A particle in a convex hexagon

The vertices are A(3, 0), B(6, 1), C(7, 2), D(5, 4), E(1, 4) and F(0, 1). Bound the lowest eigenvalue λ of the continuum −∇² with hard walls.

Bounds are rounded outwards (lower ones down, upper ones up), and mean energies are rounded up. Gaps and errors come from the printed bounds.

Each side has a linear function d that vanishes on it, and a point's distance from it is d/|∇d|.

side | function | length | value at (3, 2) | length/distance
AB | d₁ = 3y + 3 − x | √10 | 6 | 5/3
BC | d₂ = y + 5 − x | √2 | 4 | 1/2
CD | d₃ = 9 − x − y | 2√2 | 4 | 1
DE | d₄ = 4 − y | 4 | 2 | 2
EF | d₅ = 3x + 1 − y | √10 | 8 | 5/4
FA | d₆ = x + 3y − 3 | √10 | 6 | 5/3

The area is S = 20, the perimeter P = 17.729, and the last column adds up to Q = 8.0833. As d₁ + 6d₄ + d₆ = 24, the inradius is R ≤ 24/(√10 + 6 + √10) ≤ 1.948. With j = 2.4048255… the first zero of J₀, the classical inequalities for convex regions give:

name | inequality | bound
Hersch | λ ≥ (π/2R)² | 0.6502
Makai | λ ≥ (πP/4S)² | 0.4847
Faber–Krahn | λ ≥ πj²/S | 0.9084
Pólya–Szegő | λ ≤ j²Q/2S | 1.169
Pólya | λ ≤ (πP/2S)² | 1.939

Next, |∇ψ|² = (∂yψ)² + (∂xψ)². The longest chords in these directions are 4×(0, 1) (between A and (3, 4)) and (20/3)×(1, 0) (between C and (1/3, 2)). On a chord t×v, the squared derivative along v costs at least π²/t², so λ ≥ π²(1/16 + 9/400) ≥ 0.8389.

Barta's bound is the infimum of −∇²φ/φ for a positive φ. With φ = d₁^0.5 d₂^0.5 d₃^0.4 d₄^0.7 d₅^0.8 d₆^0.6 that ratio is

2.5/d₁² + 0.5/d₂² + 0.48/d₃² + 0.21/d₄² + 1.6/d₅² + 2.4/d₆² − 2/(d₁d₂) + 0.8/(d₁d₃) + 2.1/(d₁d₄) + 4.8/(d₁d₅) − 4.8/(d₁d₆) + 0.7/(d₂d₄) + 3.2/(d₂d₅) − 1.2/(d₂d₆) − 0.56/(d₃d₄) + 1.28/(d₃d₅) + 1.92/(d₃d₆) − 1.12/(d₄d₅) + 2.52/(d₄d₆).

Exact Bernstein coefficients on 11 triangles show it to be at least 0.689. At (3.2, 1.9), where d = (5.5, 3.7, 3.9, 2.1, 8.7, 5.9), it is 0.6911. This bound is below Faber–Krahn's.

Crouzeix–Raviart elements prove λ₂ ≥ 2.02, so Temple's bound is mean − variance/(2.02 − mean). The trial states are d₁d₂d₃d₄d₅d₆ times a polynomial. The mean energy and variance below belong to the polynomial that is best for Temple, and Rayleigh's upper bound has its own.

degree | terms | mean | variance | Temple | Rayleigh | gap/Rayleigh | time
0 | 1 | 1.169 | 0.427 | 0.667 | 1.169 | 43% | 5 ms
1 | 3 | 1.138 | 0.402 | 0.682 | 1.099 | 38% | 5 ms
2 | 6 | 1.185 | 0.337 | 0.781 | 1.072 | 27% | 7 ms
4 | 15 | 1.197 | 0.268 | 0.871 | 1.056 | 18% | 10 ms
6 | 28 | 1.176 | 0.216 | 0.920 | 1.052 | 13% | 20 ms
8 | 45 | 1.168 | 0.189 | 0.946 | 1.05069 | 10% | 30 ms

Lehmann–Goerisch with 656 quintic finite-element functions gives 1.049877 ≤ λ ≤ 1.049879. Measured from the latter, Temple's error at degree 8 is about 130 times Rayleigh's. At B, with 153.4°, ψ grows as r^1.17, but these polynomials as r².